Closed walks for free fermions on an infinite decorated chain of four sites per cell

Each site has one fermion mode, and the number of particles is free. H is the sum of h over all shifts of the site numbers by multiples of 4. Enclose the ground-state energy per cell, e₀, for
  (a) h = (−c₁†c₂ − 2c₂†c₃ + c₂†c₆ − 2c₃†c₄ + c₃†c₆ − 2c₄†c₆ + c₄†c₈ + h.c.)
  (b) h = (−2c₁†c₂ − c₂†c₃ + c₂†c₆ − c₃†c₄ − c₃†c₆ − c₄†c₆ − c₄†c₈ + h.c.)

Bounds, including intermediate ones, are rounded outwards (lower ones down, upper ones up). Percentages come from the rounded numbers as printed.

(a) Let T be the one-particle matrix, with traces per cell. Filling its negative levels gives e₀ = (tr T − S)/2, with S = tr |T|. S is bounded through the traces of powers of T, which are sums over closed walks. Here tr T = 0. Applied to each site's unit vector, T, T² and T³ give the nonzero amplitudes (with × marking repeats)
  site 1: {−1}, {−1 ×3, 1, 2 ×2}, {−12, −2, −1 ×4, 1 ×2, 2 ×4, 4}
  site 2: {−2 ×2, −1, 1 ×3}, {−4, −2 ×4, −1 ×2, 1 ×4, 2, 12}, {−32, −26, −12, −6, −4 ×2, −2, −1 ×2, 1 ×3, 2 ×3, 4, 5, 19 ×2, 20}
  site 3: {−2 ×2, 1}, {−2 ×5, −1, 1 ×2, 2 ×3, 9}, {−26, −22, −2 ×5, −1 ×2, 1 ×3, 2, 4 ×2, 5, 6, 20}
  site 4: {−2 ×2, 1 ×2}, {−4, −2 ×3, 1 ×2, 2 ×2, 10}, {−32, −22, −6, −2, 1 ×2, 2 ×2, 4, 6, 8, 15 ×2}
Their squared norms add up to tr T² = 1 + 12 + 9 + 10 = 32, tr T⁴ = 12 + 186 + 116 + 138 = 452 and tr T⁶ = 186 + 3096 + 1682 + 2124 = 7088. By Hölder's inequality, √((tr T²)³/tr T⁴) ≤ S ≤ √(n tr T²) for n sites. That is √(32³/452) ≤ S ≤ √(4·32), or 8.5144 ≤ S ≤ 11.3138.

By the rows' sums of absolute values, every level has a size x between 0 and 8. Sum over the levels a polynomial that is nonnegative there, and whose only odd power is x:
  (2x − 5)²(8 − x)(x + 13) = −4x⁴ + 491x² − 2205x + 2600, so S ≤ (−4·452 + 491·32 + 2600·4)/2205 = 496/45 ≤ 11.0223
  (x² − 5x + 4)²(x² + 10x + 29) = x⁶ − 38x⁴ + 573x² − 1000x + 464, so S ≤ (7088 − 38·452 + 573·32 + 464·4)/1000 = 10.104
Finally, e₀ = −S/2.

Hence −5.052 ≤ e₀ ≤ −4.2572, a gap of 19% of the upper bound's depth below the spectrum's mean (at 0). A grid of wavevectors gives −4.716 (uncertified).

(b) Here tr T = 0. Applied to each site's unit vector, T, T² and T³ give the nonzero amplitudes
  site 1: {−2}, {−2 ×2, 2 ×3, 4}, {−18, −2 ×6, 2 ×3, 4 ×2}
  site 2: {−2, −1 ×3, 1 ×2}, {−2 ×2, −1 ×3, 1 ×6, 9}, {−18, −11 ×2, −10, −2 ×6, −1 ×6, 1 ×2, 2 ×3, 15 ×2}
  site 3: {−1 ×3}, {−1 ×3, 1 ×4, 2 ×3, 3}, {−11 ×2, −6, −2 ×2, −1 ×6, 1 ×2, 2 ×3}
  site 4: {−1 ×4}, {1 ×6, 2 ×2, 4}, {−10, −7 ×2, −6, −2 ×3, −1 ×10}
So tr T² = 4 + 9 + 3 + 4 = 20, tr T⁴ = 36 + 98 + 28 + 30 = 192 and tr T⁶ = 392 + 1160 + 306 + 256 = 2114. By Hölder's inequality, √(20³/192) ≤ S ≤ √(4·20), or 6.4549 ≤ S ≤ 8.9443.

Now x ≤ 7:
  (x − 2)²(7 − x)(x + 11) = −x⁴ + 89x² − 324x + 308, so S ≤ (−192 + 89·20 + 308·4)/324 = 235/27 ≤ 8.7038
  (x² − 5x + 5)²(x² + 10x + 30) = x⁶ − 35x⁴ + 575x² − 1250x + 750, so S ≤ (2114 − 35·192 + 575·20 + 750·4)/1250 = 7.9152
  x(x − 3)²(7 − x)(13x² + 169x + 600) = −13x⁶ + 934x⁴ − 19953x² + 37800x, so S ≥ (13·2114 − 934·192 + 19953·20)/37800 ≥ 6.5400
Finally, e₀ = −S/2.

Hence −3.9576 ≤ e₀ ≤ −3.2700, a gap of 21% of the upper bound's depth below the spectrum's mean (at 0). A grid of wavevectors gives −3.766.